Slowest relaxation of a stirred mixture of 4 species

N particles react by
A + B ⇌ B + C, k = 2 forward, 1 back
A + B ⇌ 2C, k = 4 forward, 1 back
A + C ⇌ A + D, k = 3 forward, 2 back
A + C ⇌ B + D, k = 3 forward, 2 back
A + C ⇌ 2C, k = 2 forward, 1 back
B + D ⇌ C + D, k = 2 forward, 1 back
at rates k·nn′/N, or k·n(n − 1)/N for like reactants. Bound the master equation's least nonzero decay rate Δ, over all compositions, as N → ∞.

All bounds are rounded outwards (lower ones down, upper ones up). The percentage width comes from the printed bounds.

Write dp/dt = −Hp/N. Detailed balance holds at A:B:C:D = 1:1:2:3, so H is similar to a sum of positive terms hᵢⱼ, one for each pair of particles. Two particles: H = [[6,0,0,−1,0,−2,0], [0,8,−2,0,−2,−2,0], [0,−3,2,0,0,0,0], [−2,0,0,1,0,0,0], [0,−3,0,0,4,0,−1], [−4,−2,0,0,0,4,0], [0,0,0,0,−2,0,1]] on AB,AC,AD,BC,BD,CC,CD; and H = 0 on any other pair. So a pair term has norm at most 10.516.

Upper bounds. The fractions obey a′ = −6ab − 5ac + bc + 2bd + 2c², b′ = −4ab + 3ac − 4bd + c² + cd, c′ = 10ab − 4ac + 2ad − bc + 4bd − 3c² − cd, d′ = 6ac − 2ad − 2bd. Near an equilibrium, linear observables are eigenfunctions up to an error of order 1/√N, so each nonzero eigenvalue x of the linearized dynamics is at least Δ. Among the species present, its matrix is minus the Jacobian. For absent species it is instead minus the rate matrix of one such particle in that background, which counts as lost when a reaction leaves two of them. For example, by composition A:B:C:D,
1:0:0:0 has [[0,0,0,0], [0,6,0,0], [0,0,8,−2], [0,0,−3,2]], x(x − 6)(x² − 10x + 10) = 0, so Δ ≤ 5 − √15 ≤ 1.128.
0:1:0:0 has [[6,0,−1,0], [0,0,0,0], [−2,0,1,0], [0,0,0,4]], x(x − 4)(x² − 7x + 4) = 0, so Δ ≤ (7 − √33)/2 ≤ 0.6278.
0:0:0:1 has [[2,0,0,0], [0,4,−1,0], [0,−2,1,0], [0,0,0,0]], x(x − 2)(x² − 5x + 2) = 0, so Δ ≤ (5 − √17)/2 ≤ 0.4385.
1:1:2:3 has [[16,−2,−4,−2], [−2,16,−10,2], [−8,−20,20,−4], [−6,6,−6,4]]/7, x(49x³ − 392x² + 820x − 336) = 0, so Δ ≤ 0.5396.

Lower bounds. H² sums products of pair terms that coincide (≥ 0), share one particle (T) or are disjoint (R ≥ 0). If T + tR ≥ κH for n particles and some fixed t, averaging over the n-subsets of N particles gives T + tR(n − 3)/(N − 3) ≥ κH(N − 2)/(n − 2). For large N the left side is at most H², so Δ ≥ κ/(n − 2).

Lower bounds on Δ as n grows. Knabe's version uses only the n-particle gap ε and the pair term's norm, and the other columns are κ/(n − 2):
n | largest matrix | gap ε of H ≥ | Knabe (ε − 10.516)/(n − 2) | t = 0 | t = 1 | t = 100 | seconds
3 | 17 | 0.7233 | none | fails (≈ −1.7) | fails (≈ −1.7) | fails (≈ −1.7) | 0.02
4 | 32 | 1.061 | none | fails (≈ −1.3) | fails (≈ −1.1) | fails (≈ −0.39) | 0.02
5 | 53 | 1.397 | none | fails (≈ −1.0) | fails (≈ −0.77) | fails (≈ −0.046) | 0.03
7 | 117 | 2.091 | none | fails (≈ −0.69) | fails (≈ −0.42) | 0.255 | 0.06
10 | 283 | 3.318 | none | fails (≈ −0.46) | fails (≈ −0.13) | 0.401 | 0.3

So 0.401 ≤ Δ ≤ 0.4385, a width of 8.6% of the upper bound. A worst state (uncertified) at n = 10, t = 100 has mean composition 2:4:11:83%, against 0:0:0:100% for the best equilibrium above.